Gap between bands 1 and 2 of a Dirac cone in a centred rectangular superlattice with plane group c2mm

In the infinite plane, H = σ·p + U + mσz with p = −i∇ and

U = −1.5 C₁
m = 0.3
C₁ = cos x cos y

The coordinates are the phases of the reciprocal basis vectors b₁ and b₂, the second anticlockwise of the first, and energies are in units of ħ|b₁| times the cone's velocity. Reciprocal vectors G = (h, j) have integer entries with h + j even, and |G|² = h² + 2j². Number the bands in order as …, −1, 1, …, continuing from the bare cones. Bound Δ = min E₂(k) − max E₁(k).

Bounds, including those on ‖W‖ and |k| below, are rounded outwards (lower ones down, upper ones up). Percentages and bounds on Δ come from the printed numbers.

Term-by-term estimates bound the two entries of W = U + mσz: −1.2 ≤ 0.3 − 1.5 C₁ ≤ 1.8 and −1.8 ≤ −0.3 − 1.5 C₁ ≤ 1.2. So ‖W‖ ≤ 1.8.

H has no lowest level, so a truncated matrix A gives no bound by itself. In the window |E| < 1.6, and for |k| ≤ 1.061, an omitted wave keeps a margin d = |G| − 1.061 − 1.8 − 1.6. If every d is positive, the omitted block of H − E has an inverse between ±1/d, even while W is being switched on. So by the Schur complement, with N states kept, bands 1 and 2 lie between levels N/2 + 1 and N/2 + 2 of A − R and the same levels of A + R, where R = Σ W|p⟩⟨p|W/d over the omitted states. A bound counts only if it falls inside the window. Where a coarse search puts the edges:

states | least d | E₁ at (1, 5/24), in A | certified | E₂ at (1, 0), in A | certified
18 | (√11 − 1.061) − 3.4 ≈ −1.14 | 0.7058 | no bound | 0.8855 | no bound
46 | (√24 − 1.061) − 3.4 ≈ 0.44 | 0.6443 | [0.626, 0.656] | 0.7820 | [0.762, 0.798]
86 | (√43 − 1.061) − 3.4 ≈ 2.10 | 0.64195 | [0.64189, 0.64201] | 0.77921 | [0.77914, 0.77927]

In A, E₁ is too high with 18 or 46 states, and E₂ is too high with 18 or 46 states. The lattice's symmetries, with the spin turned to match and time reversed for each reflection, leave 1/4 of the zone, a quadrilateral with corners Γ = (0, 0), (1, 0), (1, 1/4) and (0, 3/4).

k | bare cones | E₁ | E₂
Γ | 0, 1.73 | [0.184, 0.185] | [1.306, 1.307]
(1/2, 1/2) | 0.87, 0.87 | [0.629, 0.630] | [0.839, 0.840]
(1, 0) | 1.00, 1.00 | [0.635, 0.636] | [0.779, 0.780]
(1, 1/4) | 1.06, 1.06 | [0.641, 0.642] | [0.839, 0.840]

A is affine in k. On a triangle, the top Ritz value of A + R in the centre's states up to band 1 is convex, and so greatest at a corner. Six triangles give E₁ ≤ 0.741:

corners | top Ritz value there
Γ, (1/2, 1/8), (1/2, 1/2) | 0.205, 0.436, 0.724
Γ, (1/2, 1/2), (0, 3/8) | 0.206, 0.720, 0.470
Γ, (1, 0), (1/2, 1/8) | 0.217, 0.741, 0.429
(0, 3/8), (1/2, 1/2), (0, 3/4) | 0.515, 0.680, 0.710
(1/2, 1/8), (1, 0), (1, 1/4) | 0.489, 0.673, 0.704
(1/2, 1/8), (1, 1/4), (1/2, 1/2) | 0.477, 0.717, 0.684

For E₂, add to A − R a large multiple of the projector on the centre's states up to band 1. By its rank, the least eigenvalue is still at most the level that bounds E₂. That is concave, and so least at a corner. Six triangles give E₂ ≥ 0.709:

corners | least eigenvalue there
Γ, (1/2, 0), (1/2, 1/8) | 1.289, 1.000, 0.983
Γ, (1/2, 1/8), (1/2, 1/2) | 1.274, 0.982, 0.748
Γ, (1/2, 1/2), (0, 3/4) | 1.235, 0.758, 0.767
(1/2, 0), (1, 0), (1/2, 1/8) | 0.997, 0.709, 0.981
(1/2, 1/8), (1, 0), (1, 1/4) | 0.926, 0.734, 0.775
(1/2, 1/8), (1, 1/4), (1/2, 1/2) | 0.938, 0.765, 0.777

Conversely, E₁ ≥ 0.64194 at (1, 7/32), found by the bisection below, and E₂ ≤ 0.77927 at (1, 0), so Δ ≤ 0.13733. The slack is the distance to that, as a share of its size. Now bisect the worst cell repeatedly, each half keeping its parent's bound if that is better.

triangles | max E₁ ≤ | min E₂ ≥ | Δ ≥ | slack | time
6 + 6 | 0.741 | 0.709 | −0.032 | 123% | 0.2 s
24 + 24 | 0.675 | 0.769 | 0.094 | 32% | 0.8 s
100 + 100 | 0.64219 | 0.77914 | 0.13695 | 0.28% | 3.5 s

So 0.13695 ≤ Δ ≤ 0.13733. Discarding the cells whose bounds rule them out puts the maximum within 0.34 of (1, 7/32) and the minimum within 0.045 of (1, 0), up to symmetry.